A ground-state bootstrap for the Ising chain with a Dzyaloshinskii–Moriya term

Each site n ∈ ℤ has a spin ½, with Pauli matrices Xₙ, Yₙ, Zₙ, and

H = Σₙ [−XₙXₙ₊₁ + 2 ZₙXₙ₊₁ − 2 XₙZₙ₊₁ − 0.5 Zₙ].

Without a trial state, bound ⟨ZₙZₙ₊₁⟩ and the energy per site, e, in every translation-invariant ground state.

Bounds are rounded outwards (lower ones down, upper ones up). Widths and percentages come from the printed bounds.

A ground state is stationary and no local operator A can lower its energy, so ⟨[H, A]⟩ = 0 and ⟨A†[H, A]⟩ ≥ 0. Here

[H, Xₙ] = 2i(−0.5Yₙ − 2Xₙ₋₁Yₙ + 2YₙXₙ₊₁),
[H, Yₙ] = 2i(0.5Xₙ + 2Xₙ₋₁Xₙ − Xₙ₋₁Zₙ + 2Zₙ₋₁Zₙ − 2XₙXₙ₊₁ − ZₙXₙ₊₁ − 2ZₙZₙ₊₁),
[H, Zₙ] = 2i(Xₙ₋₁Yₙ − 2Zₙ₋₁Yₙ + YₙXₙ₊₁ + 2YₙZₙ₊₁).

A semidefinite program over locally translation-invariant density matrices on three spins gives only ⟨ZₙZₙ₊₁⟩ ≥ −1. Each line adds one equation, or the real part of one inequality, rescaled and with its strings translated to the origin. It was picked for its gain and brevity, from up to 12 violated ones tried at that step. Its value at the previous optimum and the program's new bound follow. Any last steps that gained almost nothing are left out.
- A = X₁X₂ − X₁Z₂ + Z₁X₂: ⟨Z₁ + 2X₁X₂ + 4X₁Z₂ − 4Z₁X₂ + 5Z₁Z₂⟩ ≥ 0 (was −5.00), and now ⟨ZₙZₙ₊₁⟩ ≥ −0.576.
- A = X₁ + 2X₂ + 2iX₁Y₂: ⟨10X₁ − 13Z₁ − 16X₁X₂ − 72X₁Z₂ + 32Z₁X₂ − 16Z₁Z₂ − 32X₁X₃⟩ ≤ −32 (was −24.43), and now ⟨ZₙZₙ₊₁⟩ ≥ −0.564.
- A = Y₁ + iX₁X₂ + iZ₁X₂: ⟨X₁ + 4Z₁ + 8X₁X₂ + 14X₁Z₂ + 8Y₁Y₂ − 26Z₁X₂ + 8Z₁Z₂ + 4X₁X₃ + 8Z₁X₃⟩ ≥ 12 (was 9.74), and now ⟨ZₙZₙ₊₁⟩ ≥ −0.543.
- A = Y₁X₂: ⟨4X₁ + 2Z₁ − X₁X₂ + Y₁Y₂ − 4X₁X₂X₃ + 2X₁Z₂X₃ − 4Y₁Y₂X₃ − 4Z₁Z₂X₃⟩ = 0 (was 1.73), and now ⟨ZₙZₙ₊₁⟩ ≥ −0.539.

Starting afresh from ⟨ZₙZₙ₊₁⟩ ≤ 1:
- A = X₁ − X₂ − iX₁Y₂: ⟨X₁ − 4Z₁ − 4X₁X₂ − 18X₁Z₂ + 14Z₁X₂ + 8Z₁Z₂ − 8X₁X₃⟩ ≤ −8 (was 8.00), and now ⟨ZₙZₙ₊₁⟩ ≤ 0.717.
- A = X₁Y₂: ⟨4X₁ − 2Z₁ + X₁X₂ − Y₁Y₂ − 4X₁X₂X₃ − 4X₁Y₂Y₃ − 2X₁Z₂X₃ − 4X₁Z₂Z₃⟩ = 0 (was −1.18), and now ⟨ZₙZₙ₊₁⟩ ≤ 0.705.
- A = X₂ − Z₂ + iX₁Y₂: ⟨X₁ − 3Z₁ − 8X₁X₂ − 22X₁Z₂ + 10Z₁X₂ − 4X₁X₃ + 8X₁Z₃⟩ ≤ −12 (was −11.67), and now ⟨ZₙZₙ₊₁⟩ ≤ 0.702.

Starting afresh from e ≤ 2.927:
- A = Y₁ + iX₁X₂ + iZ₁Z₂: ⟨2X₁ + 3Z₁ + 8X₁X₂ + 32X₁Z₂ + 16Y₁Y₂ − 32Z₁X₂ + 8X₁X₃ − 4X₁Z₃ + 8Z₁Z₃⟩ ≥ 16 (was −61.12), and now e ≤ 0.222.
- A = X₂ + 2iX₁Y₂ + iY₁Z₂: ⟨4X₁ − 5Z₁ − 10X₁X₂ − 32X₁Z₂ + 8Y₁Y₂ + 8Z₁X₂ + 4Z₁X₃ + 8Z₁Z₃⟩ ≤ −8 (was 26.79), and now e ≤ 0.056.
- A = Z₂ − iY₁X₂ + iZ₁Y₂: ⟨2X₁ + 3Z₁ + 12X₁X₂ + 4X₁Z₂ − 8Y₁Y₂ − 28Z₁X₂ − 4Z₁Z₂ − 8X₁X₃ + 4X₁Z₃ + 4Z₁X₃⟩ ≥ 8 (was −25.81), and now e ≤ −0.787.

The state may be averaged over complex conjugation and over the Pauli strings that commute with H, which settles many equations. With the remaining ones that fit the window (for single strings A within it), and the inequalities of all A on k adjacent spins, the bounds are as follows. Widths are those of e, relative to the estimate |e| ≈ 2.64039 from the trial state below.

spins | k | equations | ⟨ZₙZₙ₊₁⟩ | e | width / |e| | time
3 | 2 | 6 | −0.463 to 0.623 | −2.927 to −1.436 | 56% | 0.09 s
4 | 3 | 22 | −0.315 to 0.467 | −2.840 to −2.029 | 31% | 0.7 s
5 | 3 | 93 | −0.214 to 0.378 | −2.7235 to −2.133 | 22% | 2 s
6 | 3 | 376 | −0.156 to 0.372 | −2.719 to −2.235 | 18% | 35 s

A matrix-product state of bond dimension 32 has ⟨ZₙZₙ₊₁⟩ = 0.1588 and proves e ≤ −2.64039. On five spins:

conditions | ⟨ZₙZₙ₊₁⟩
equations only | −0.701 to 0.630
equations, k = 1 | −0.691 to 0.619
equations, k = 2 | −0.323 to 0.426
equations, k = 3 | −0.214 to 0.378
e ≤ −2.64039 only | −0.032 to 0.350
equations, k = 3, e ≤ −2.64039 | −0.023 to 0.340

The interval from commutators, of width 0.592, is 1.5 times wider than the one from the trial energy, of width 0.382. On five spins positivity alone gives e ≥ −2.7616, and commutators raise that to −2.7235, closing about 31% of its gap to −2.64039. Without a trial state, the best bounds are −0.156 ≤ ⟨ZₙZₙ₊₁⟩ ≤ 0.372 and −2.719 ≤ e ≤ −2.235. They come from the first table's row for six spins. The programs' certificates are not printed.